Symmetry sectors of the t–J model on a star with four arms

The bonds ⟨ij⟩ are 1–2, 1–3, 1–4, 1–5. N electrons, at most one to a site, hop with amplitude −t and interact by Σ J(Sᵢ·Sⱼ − nᵢnⱼ/4). Enclose the lowest eigenvalue E₀, and find its symmetry, for
  N = 4; t = 3; J = 1

Bounds are rounded outwards (lower ones down, upper ones up), and the distance from E₀ to the levels of any other sector is rounded down.

Label an empty site 0, and order the creation operators by site, ↑ before ↓. A symmetry relabels them, and reordering gives a sign. Take Sᶻ = 0, which every multiplet has. Split the 30 states by their signs under the site swap (2 3)(4 5), the site swap (2 4)(3 5) and ↑ ↔ ↓. In a sector, the amplitudes of a few configurations fix the rest, and each row below gives Hψ at one of them.

Sector (+ + +), on ↑↑↓↓0, ↑↑↓0↓, ↑↑0↓↓, 0↑↑↓↓, 0↑↓↑↓, 0↑↓↓↑: [[−1, −1/2, 1/2, 0, 0, 3], [−1/2, −1, −1/2, 0, −3, 0], [1/2, −1/2, −1, 3, 0, 0], [0, 0, 12, 0, 0, 0], [0, −12, 0, 0, 0, 0], [12, 0, 0, 0, 0, 0]]. Its characteristic polynomial is x⁶ + 3x⁵ − (423/4)x⁴ − 216x³ + 3807x² + 3888x − 46656 = (x − 6)(x + 6)(x² + (3/2)x − 36)². The lowest root is −3/4 − 3√65/4 ≈ −6.7967.

Sector (+ + −), on ↑↑↓↓0, ↑↑↓0↓, ↑↑0↓↓: [[−1, 1/2, −1/2], [1/2, −1, 1/2], [−1/2, 1/2, −1]]. Each diagonal entry, less the sizes of the rest of its row, gives the start of a Gershgorin disc: −2, −2, −2. So no level is below −2.

Sector (+ − +), on ↑↑↓↓0, ↑↑↓0↓, ↑↑0↓↓: [[−1, −1/2, −1/2], [−1/2, −1, 1/2], [−1/2, 1/2, −1]]. Gershgorin's discs start at −2, −2, −2. So no level is below −2.

Sector (+ − −), on ↑↑↓↓0, ↑↑↓0↓, ↑↑0↓↓, 0↑↑↓↓: [[−1, 1/2, 1/2, 0], [1/2, −1, −1/2, 0], [1/2, −1/2, −1, 3], [0, 0, 12, 0]]. Its polynomial is x⁴ + 3x³ − (135/4)x² − (143/2)x − 27 = (x + 1/2)(x³ + (5/2)x² − 35x − 54). At x = −6.58 − u, x³ + (5/2)x² − 35x − 54 is −(u³ + 17.24u² + 61.9892u + 0.349…), which has no zero for u ≥ 0, and at x = −6.57 it has the other sign, about 0.27. The factor x + 1/2 vanishes at −1/2 = −0.5. So the lowest root lies between −6.58 and −6.57.

Sector (− + +), on ↑↑↓↓0, ↑↑↓0↓, ↑↑0↓↓: [[−1, 1/2, 1/2], [1/2, −1, 1/2], [1/2, 1/2, −1]]. Gershgorin's discs start at −2, −2, −2. So no level is below −2.

Sector (− + −), on ↑↑↓↓0, ↑↑↓0↓, ↑↑0↓↓, 0↑↓↑↓: [[−1, −1/2, −1/2, 0], [−1/2, −1, −1/2, −3], [−1/2, −1/2, −1, 0], [0, −12, 0, 0]]. Its polynomial is that of (+ − −).

Sector (− − +), on ↑↑↓↓0, ↑↑↓0↓, ↑↑0↓↓: [[−1, 1/2, −1/2], [1/2, −1, −1/2], [−1/2, −1/2, −1]]. Gershgorin's discs start at −2, −2, −2. So no level is below −2.

Sector (− − −), on ↑↑↓↓0, ↑↑↓0↓, ↑↑0↓↓, 0↑↓↓↑: [[−1, −1/2, 1/2, 3], [−1/2, −1, 1/2, 0], [1/2, 1/2, −1, 0], [12, 0, 0, 0]]. Its polynomial is that of (+ − −).

So E₀ = −3/4 − 3√65/4 ≈ −6.7967, in sector (+ + +). Every level of the other sectors is at least 0.21 higher. Under ↑ ↔ ↓, total spin S has the sign (−1)^(N/2 − S). The spin is even.